Ising model on the close-packed bilayer, with J₁, J₁′, J₂, J₃, J₄ and J₅

The infinite close-packed bilayer consists of the integer points (x, y, z) with z = 0 or 1 and x − y ≡ z mod 3, with metric R² = x² + xy + y² + 2z². Each site has a spin σ = ±1, and H = Σ J σᵢσⱼ, counting each pair once, with couplings labelled by symmetry class.

class | R² | example | pairs per site
1 | 3 | (0,0,0) to (1,1,0), Δz = 0 | 3
1′ | 3 | (0,0,0) to (1,0,1), Δz = ±1 | 3/2
2 | 6 | (0,0,0) to (0,2,1) | 3/2
3 | 9 | (0,0,0) to (3,0,0), Δz = 0 | 3
4 | 12 | (0,0,0) to (2,2,0) | 3
5 | 15 | (0,0,0) to (1,3,1) | 3

Bound the ground-state energy per site, E₀, for (J₁, J₁′, J₂, J₃, J₄, J₅) = (4, 1, 1, −1, 2, −1), (12, −5, −5, −4, 3, 3), (5, −4, 1, 1, 1, 1), (20, 19, 7, 12, 3, 9) and (12, 3, 4, 4, 6, 5).

With spatial averages C = ⟨σᵢσⱼ⟩, the energy per site is E = 3J₁C₁ + (3/2)J₁′C₁′ + (3/2)J₂C₂ + 3J₃C₃ + 3J₄C₄ + 3J₅C₅. An inequality that holds in every state of a small cluster can be averaged over all the cluster's symmetry images. That makes it a linear constraint on these moments in any configuration, periodic or not. Below, a, b, c, … are the values on a cluster's sites, in order, and brackets give the classes of their pairs. Each step adds a constraint that the last optimum violates, and minimizes E again. The steps were picked from a wider search, with the final certificate known.

For (4, 1, 1, −1, 2, −1), E = 12C₁ + (3/2)C₁′ + (3/2)C₂ − 3C₃ + 6C₄ − 3C₅. Term by term, E ≥ −27 at the moments (C₁, C₁′, C₂, C₃, C₄, C₅) = (−1, −1, −1, 1, −1, 1).
On the equilateral triangle a (0,0,0), b (1,1,0), c (−1,2,0) [all pairs in class 1], ⟨(a+b+c)²⟩ = 3 + 6C₁ ≥ 1, as the sum is odd, so L₁ = 1 + 3C₁ ≥ 0. It was −2 at the last optimum; now linear programming gives E ≥ −19 at (−1/3, −1, −1, 1, −1, 1).
On the equilateral triangle a (0,0,0), b (2,2,0), c (−2,4,0) [all pairs in class 4], (a+b+c)² ≥ 1 gives L₂ = 1 + 3C₄ ≥ 0. It was −2; now E ≥ −15 at (−1/3, −1, −1, 1, −1/3, 1).
On (0,0,0), (3,0,0), (0,−1,1) [ac in class 1′; ab in 3; bc in 5], (a−b+c)² ≥ 1 gives L₃ = 1 + C₁′ − C₃ − C₅ ≥ 0. It was −2; now E ≥ −12 at (−1/3, 1, −1, 1, −1/3, 1).
On (0,0,0), (3,0,0), (1,0,1) [ac in 1′; bc in 2; ab in 3], (b+c−a)² ≥ 1 gives L₄ = 1 − C₁′ + C₂ − C₃ ≥ 0. It was −2; now E ≥ −21/2 at (−1/3, 0, −1, 0, −1/3, 1).
On (0,0,0), (2,2,0), (0,2,1) [ac, bc in 2; ab in 4], (a+b+c)² ≥ 1 gives L₅ = 1 + 2C₂ + C₄ ≥ 0. It was −4/3; now E ≥ −10 at (−1/3, 1/3, −1/3, 1/3, −1/3, 1).
On (2,−1,0), (0,0,0), (1,3,1) [ab in 1; ac, bc in 5], (a+b−c)² ≥ 1 gives L₆ = 1 + C₁ − 2C₅ ≥ 0. It was −4/3; now E ≥ −19/2 at (−1/3, 0, −1/3, 2/3, −1/3, 1/3).
The certificate is E + 19/2 = (31/8)L₁ + (15/8)L₂ + (9/4)L₃ + (3/4)L₄ + (3/8)L₅ + (3/8)L₆, in which no term is negative. From above, a search of periodic cells suggests σ = −1 only where x + y + 4z ≡ 0, 1, 3, 6 mod 8 (16-site cell). Per cell 32 of 48, 12 of 24, 16 of 24, 8 of 48, 32 of 48 and 16 of 48 pairs are antiparallel, which matches the optimum, so E₀ = −19/2.
Relative to the ordering energy (a uniformly random configuration’s energy minus this one’s), 19/2, the gap went 184%, 100%, 58%, 26%, 11%, 5.3%, 0, and dropping one constraint reopens it to 82% (L₁), 39% (L₂), 26% (L₃), 5.3% (L₄), 5.3% (L₅) or 5.3% (L₆). For general couplings the multipliers are (8J₁ + J₁′ − 2J₃ + 4J₅)/8 on L₁, (8J₄ − J₁′ − 2J₂ − 2J₃)/8 on L₂, (3J₁′ − 6J₃)/4 on L₃, (−3J₁′ − 6J₃)/4 on L₄, (3J₁′ + 6J₂ + 6J₃)/8 on L₅ and (6J₃ − 3J₁′ − 12J₅)/8 on L₆. Varying J₄ alone, the proof holds for J₄ ≥ 1/8.

For (12, −5, −5, −4, 3, 3), E = 36C₁ − (15/2)C₁′ − (15/2)C₂ − 12C₃ + 9C₄ + 9C₅. With L₁ to L₆, E ≥ −51 at (−1/3, 1, 1, 1, −1/3, −1).
On the sites of L₃, (b+c−a)² ≥ 1 gives L₇ = 1 − C₁′ − C₃ + C₅ ≥ 0. It was −2; now E ≥ −36 at (−1/3, −1, 1, 1, −1/3, −1).
On the sites of L₅, (a+b−c)² ≥ 1 gives L₈ = 1 − 2C₂ + C₄ ≥ 0. It was −4/3; now E ≥ −31 at (−1/3, −1, 1/3, 1, −1/3, −1).
On the sites of L₄, (a−b+c)² ≥ 1 gives L₉ = 1 + C₁′ − C₂ − C₃ ≥ 0. It was −4/3; now E ≥ −29 at (−1/3, 1/3, 1/3, 1, −1/3, 1/3).
On a (0,0,0), b (1,1,0), c (−1,2,0), d (1,0,1), e (0,2,1) [ab, ac, bc, de in 1; ad, bd, be, ce in 1′; ae, cd in 2], ⟨(a+b+c−d−e)²⟩ = 5 + 8C₁ − 8C₁′ − 4C₂ ≥ 1, so L₁₀ = 1 + 2C₁ − 2C₁′ − C₂ ≥ 0. It was −2/3; now E ≥ −57/2 at (−1/3, 0, 1/3, 2/3, −1/3, −1/3).
The certificate is E + 57/2 = (23/2)L₁ + (19/8)L₂ + 9L₇ + (15/8)L₈ + 3L₉ + (3/4)L₁₀. Take σ = −1 only where x + y ≡ 0, 1, 3, 6 mod 8 (16-site cell). Per cell 32 of 48, 12 of 24, 8 of 24, 8 of 48, 32 of 48 and 32 of 48 pairs are antiparallel, which matches the optimum, so E₀ = −57/2.
Relative to the ordering energy, 57/2, the gap went 79%, 26%, 8.8%, 1.8%, 0, and dropping one constraint reopens it to 76% (L₁), 16% (L₂), 32% (L₇), 4.4% (L₈), 8.8% (L₉) or 1.8% (L₁₀). The simpler choice of σ = −1 only where x + y ≡ 0 mod 3 (6-site cell) has moments (−1/3, 1/9, 1/9, 1, −1/3, 1/9), so the certificate's nonzero term is L₈ = 4/9, and it lies (15/8)·(4/9) = 5/6 above the lower bound.

For (5, −4, 1, 1, 1, 1), E = 15C₁ − 6C₁′ + (3/2)C₂ + 3C₃ + 3C₄ + 3C₅. With L₁ to L₁₀, E ≥ −29/2 at (−1/3, 1/3, −1/3, −1, −1/3, −1).
On (0,0,0), (3,0,0), (0,3,0) [all pairs in class 3], (a+b+c)² ≥ 1 gives L₁₁ = 1 + 3C₃ ≥ 0. It was −2; now E ≥ −25/2 at (−1/3, 1/3, −1/3, −1/3, −1/3, −1).
On the sites of L₆, (a+b+c)² ≥ 1 gives L₁₂ = 1 + C₁ + 2C₅ ≥ 0. It was −4/3; now E ≥ −21/2 at (−1/3, 1/3, −1/3, −1/3, −1/3, −1/3).
On a (2,−1,0), b (0,0,0), c (1,1,0), d (−2,0,1), e (1,0,1) [ab, ac, bc in 1; ae, be, ce in 1′; bd in 2; de in 3; ad, cd in 5], ⟨(a+b+c+d−e)²⟩ = 5 + 6C₁ − 6C₁′ + 2C₂ − 2C₃ + 4C₅ ≥ 1, so L₁₃ = 2 + 3C₁ − 3C₁′ + C₂ − C₃ + 2C₅ ≥ 0. It was −2/3; now E ≥ −19/2 at (−1/3, 1/3, −1/3, −1/3, −1/3, 0).
On the centred hexagon a (2,−1,0), b (0,0,0), c (3,0,0), d (1,1,0), e (−1,2,0), f (2,2,0), g (0,3,0) [ab, ac, ad, bd, be, cd, cf, de, df, dg, eg, fg in 1; ae, af, bc, bg, cg, ef in 3; ag, bf, ce in 4], ⟨(a+b+c+d+e+f+g)²⟩ = 7 + 24C₁ + 12C₃ + 6C₄ ≥ 1, so L₁₄ = 1 + 4C₁ + 2C₃ + C₄ ≥ 0. It was −4/3; now E ≥ −13/2 at (−1/3, 1/3, −1/3, 1/3, −1/3, 1/3).
The certificate is E + 13/2 = (1/8)L₂ + (3/8)L₅ + (3/4)L₁₀ + (3/2)L₁₃ + (9/4)L₁₄. Take σ = −1 only where y ≡ 0, 1 mod 4 (8-site cell). Per cell 16 of 24, 4 of 12, 8 of 12, 8 of 24, 16 of 24 and 8 of 24 pairs are antiparallel, which matches the optimum, so E₀ = −13/2.
Relative to the ordering energy, 13/2, the gap went 123%, 92%, 62%, 46%, 0, and dropping one constraint reopens it to 3.8% (L₂), 2.6% (L₅), 10% (L₁₀), 35% (L₁₃) or 46% (L₁₄). For general couplings the multipliers are (2J₁ + 2J₁′ − 2J₂ − 8J₃ + 8J₄ + J₅)/8 on L₂, (6J₁ + 3J₁′ − 12J₃ − 6J₅)/2 on L₄, (6J₂ + 36J₃ + 3J₅ − 18J₁ − 12J₁′)/8 on L₅, (12J₃ − 6J₁ − 6J₁′ − 3J₅)/4 on L₁₀, 3J₅/2 on L₁₃ and (6J₁ + 3J₁′ − 6J₃ − 3J₅)/4 on L₁₄. Varying J₁′ alone, the proof holds for −4 ≤ J₁′ ≤ −15/4.

For (20, 19, 7, 12, 3, 9), E = 60C₁ + (57/2)C₁′ + (21/2)C₂ + 36C₃ + 9C₄ + 27C₅. With L₁ to L₁₄, E ≥ −71 at (−1/3, −1, −1, −1/3, 1, −1/3).
On the sites of L₁₃, ⟨(a+b+c+d+e)²⟩ = 5 + 6C₁ + 6C₁′ + 2C₂ + 2C₃ + 4C₅ ≥ 1, so L₁₅ = 2 + 3C₁ + 3C₁′ + C₂ + C₃ + 2C₅ ≥ 0. It was −4; now E ≥ −211/6 at (0, −1/9, −1/3, −1/3, −1/3, −1/2).
On a (2,−1,0), b (0,0,0), c (3,0,0), d (1,1,0), e (−1,2,0), f (2,2,0), g (0,3,0), k (3,−1,1), l (−1,1,1), m (1,3,1), add these lines, whose means follow the arrows:
  5(ab + cf + eg) + 3(ac + ad + bd + be + cd + de + df + dg + fg) → 42C₁
  2(ak + bl + ck + el + fm + gm) → 12C₁′
  2(dk + dl + dm) → 6C₂
  4(ae + af + bc + bg + cg + ef) → 24C₃
  5(ag + bf + ce) − (kl + km + lm) → 12C₄
  4(am + bm + cl + ek + fl + gk) → 24C₅
Over 2¹⁰ states the least sum is −24, so L₁₆ = 4 + 7C₁ + 2C₁′ + C₂ + 4C₃ + 2C₄ + 4C₅ ≥ 0. It was −5/9; now E ≥ −376/11 at (−5/33, 1/11, −7/11, −1/3, 3/11, −14/33).
On the sites of L₁₆, add:
  6(ab + ad + bd + cd + cf + de + df + dg + eg) + 4(ac + be + fg) → 66C₁
  4(ak + bl + ck + el + fm + gm) → 24C₁′
  4(dk + dl + dm) → 12C₂
  5(ae + af + bc + bg + cg + ef) → 30C₃
  6(ag + bf + ce) − 2(kl + km + lm) → 12C₄
  6(am + bm + cl + ek + fl + gk) → 36C₅
Over 2¹⁰ states the least sum is −36, so L₁₇ = 6 + 11C₁ + 4C₁′ + 2C₂ + 5C₃ + 2C₄ + 6C₅ ≥ 0. It was −8/33; now E ≥ −34 at (−1/9, −1/9, −1/9, −1/3, 1/9, −4/9).
The certificate is E + 34 = (13/4)L₁₁ + (3/4)L₁₂ + (9/2)L₁₄ + (15/2)L₁₅ + (3/2)L₁₆ + (3/4)L₁₇. Take σ = −1 only where 4x − y ≡ 0, 3, 7, 10, 12, 16 mod 18 (12-site cell). Per cell 20 of 36, 10 of 18, 10 of 18, 24 of 36, 16 of 36 and 26 of 36 pairs are antiparallel, which matches the optimum, so E₀ = −34.
Relative to the ordering energy, 34, the gap went 109%, 3.4%, 0.53%, 0, and dropping one constraint reopens it to 19% (L₁₁), 0.98% (L₁₂), 15% (L₁₄), 35% (L₁₅), 1.5% (L₁₆) or 0.53% (L₁₇). As C₁ = −1/9 − (1/18)L₁₁ + (1/6)L₁₂ + (1/3)L₁₄ − (1/3)L₁₆ + (1/6)L₁₇, any configuration within ε of E₀ has −1/9 − (2/9)ε ≤ C₁ ≤ −1/9 + (2/9)ε.

For (12, 3, 4, 4, 6, 5), E = 36C₁ + (9/2)C₁′ + 6C₂ + 12C₃ + 18C₄ + 15C₅. With L₁ to L₁₇, E ≥ −43/2 at (−1/3, −1/9, −1/3, 1/3, −1/3, −1/3).
On a (2,−1,0), b (0,0,0), c (3,0,0), d (1,1,0), e (−1,2,0), f (2,2,0), g (0,3,0), k (1,0,1), l (−1,1,1), m (2,1,1), o (1,3,1), add:
  3(bd + df) + 2(ab + ad + be + cd + cf + de + dg + fg) + ac + eg → 24C₁
  2(bl + el + fo + go) − (ak + bk + cm + dk + dm + fm) → 2C₁′
  2(dl + do) → 4C₂
  2(af + bc + bg + ef) + ae + cg − (ko + lm) → 8C₃
  3bf + 2(ag + ce) + lo → 8C₄
  2(ao + bo + cl + fl) → 8C₅
  al + co + eo + gl − (bm + em + fk + gk) → 0, in a further class 3′, with R² = 9
Over 2¹¹ states the least sum is −10, so L₁₈ = 5 + 12C₁ + C₁′ + 2C₂ + 4C₃ + 4C₄ + 4C₅ ≥ 0. It was −10/9; now E ≥ −1981/106 at (−5/159, −25/159, −1/3, −7/53, −1/3, −77/159).
On a (0,0,0), b (3,0,0), c (−1,2,0), d (2,2,0), e (−1,1,1) [ac, bd in 1; ae, ce in 1′; ab, cd in 3; ad, bc in 4; be, de in 5], ⟨(a+b+c+d+e)²⟩ = 5 + 4C₁ + 4C₁′ + 4C₃ + 4C₄ + 4C₅ ≥ 1, so L₁₉ = 1 + C₁ + C₁′ + C₃ + C₄ + C₅ ≥ 0. It was −22/159; now E ≥ −1525/82 at (−13/123, −7/41, −1/3, 7/123, −1/3, −55/123).
On a (−1,−1,0), b (0,0,0), c (1,1,0), d (−2,0,1), e (0,2,1) [ab, bc in 1; ad, ce in 1′; bd, be in 2; ac, de in 4; ae, cd in 5], ⟨(a+b+c+d+e)²⟩ = 5 + 4C₁ + 4C₁′ + 4C₂ + 4C₄ + 4C₅ ≥ 1, so L₂₀ = 1 + C₁ + C₁′ + C₂ + C₄ + C₅ ≥ 0. It was −16/41; now E ≥ −37/2 at (−1/3, −1/3, 1/3, 1/3, −1/3, −1/3).
The certificate is E + 37/2 = 2L₂ + 3L₁₂ + 3L₁₄ + (3/2)L₁₈ + 3L₂₀. Take σ = −1 only where y + 2z ≡ 0, 1 mod 4 (8-site cell). Per cell 16 of 24, 8 of 12, 4 of 12, 8 of 24, 16 of 24 and 16 of 24 pairs are antiparallel, which matches the optimum, so E₀ = −37/2.
Relative to the ordering energy, 37/2, the gap went 16%, 1.0%, 0.53%, 0, and dropping one constraint reopens it to 17% (L₂), 4.0% (L₁₂), 2.7% (L₁₈) or 0.53% (L₂₀). Dropping just L₁₄ costs nothing. For general couplings the multipliers are (4J₁ + 2J₁′ − 3J₂ − 8J₃ − 2J₅)/4 on L₁, (2J₄ − J₂ − J₃)/2 on L₂, (6J₁′ − 9J₂ + 6J₅)/4 on L₁₂, (6J₁′ − 6J₂ + 3J₃)/2 on L₁₄, (3J₂ − 3J₁′)/2 on L₁₈ and (6J₁′ − 3J₂)/2 on L₂₀. Varying J₂ alone, the proof holds for 3 ≤ J₂ ≤ 4.

The searches whose results were kept took 0.7 s.